Is there a bond in the 7iδ state of BeLi⁶⁺?

An electron in ℝ³ has H = −½Δ − 4/r_A − 3/r_B in atomic units, with A and B fixed R apart. In ξ = (r_A+r_B)/R and η = (r_B−r_A)/R, the level that becomes 7i in the united atom, 7iδ, has axial angular momentum m = 2, no node in ξ and 4 nodes in η. With its energy E(R), does W = E + 12/R have a well, or dip under its limit at infinite R?

Bounds are rounded outwards (lower ones down, upper ones up), with distances after "good to" rounded up. The percentage and the limit on t come from the printed numbers, and are rounded down.

3dδ, 4fδ, 5gδ, 6hδ and 7iδ never cross, so at large R they end at −8/9 (n = 3 on A), −1/2 (n = 3 on B), −1/2 (n = 4 on A), −8/25 (n = 5 on A) and −9/32 (n = 4 on B), 7iδ with parabolic numbers n₁ = 0, n₂ = 1. There W ≈ −9/32 + 8/R − 8/R² + 32/R³ (uncertified), which repels at long range through the charges 4 and 2 of the fragments.

With E = −2p²/R², 2r_Ar_B(H−E) is the sum of X = −∂(ξ²−1)∂ + 4/(ξ²−1) + p²(ξ²−1) − 7Rξ on ξ > 1 and Y = −∂(1−η²)∂ + 4/(1−η²) + p²(1−η²) − Rη on |η| < 1. X's lowest eigenvalue α and Y's fifth β grow with p and cancel at the level, so 7iδ lies above a trial energy exactly when α + β > 0 there. On Laguerre and Legendre series, X and Y are diagonal plus a sum of squares. Dropping the squares beyond a cut gives exact floors under α and β, and zeroing the coefficients beyond it gives ceilings. At R = 39, cuts at N Laguerre and L Legendre terms give:
N | L | W ≥ | W ≤ | above −9/32?
2 | 6 | −1.315 | 0.030 | undecided
2 | 8 | −0.722 | −0.008 | undecided
2 | 10 | −0.360 | −0.045 | undecided
2 | 12 | −0.156 | −0.073 | yes
2 | 14 | −0.088 | −0.080 | yes
3 | 16 | −0.082 | −0.081 | yes

By the virial theorem the product RE falls as R grows, with slope −⟨−½Δ⟩. So a floor under E at R keeps W ≥ −9/32 inwards as far as (RE + 12)/(−9/32). From R = 120:
E(120) ≥ −0.316, so RW ≥ 120×(−0.316) + 12 = −25.92, good to 93.
E(93) ≥ −0.326, so RW ≥ 93×(−0.326) + 12 = −18.318, good to 66.
E(66) ≥ −0.344, so RW ≥ 66×(−0.344) + 12 = −10.704, good to 39.
E(39) ≥ −0.389, so RW ≥ 39×(−0.389) + 12 = −3.171, good to 12.
E(12) ≥ −0.566, so RW ≥ 12×(−0.566) + 12 = 5.208, which isn't negative.
These 5 steps (0.1 s) prove W ≥ −9/32 for all R ≤ 120. They exclude neither a well above −9/32 nor one beyond 120. The 8/R alone would allow steps of 8/(9/32) ≈ 28.4; the first is 27, and the shortest but the last 27.

At R = 39, E ≤ −0.3888 lies at least 0.107 under −9/32, which is at least 34.7% of the repulsion 12/39. Multiplying both charges by t and dividing R by t multiplies E by t² and the repulsion by t³, so 7iδ would dip under its limit for t < 0.347.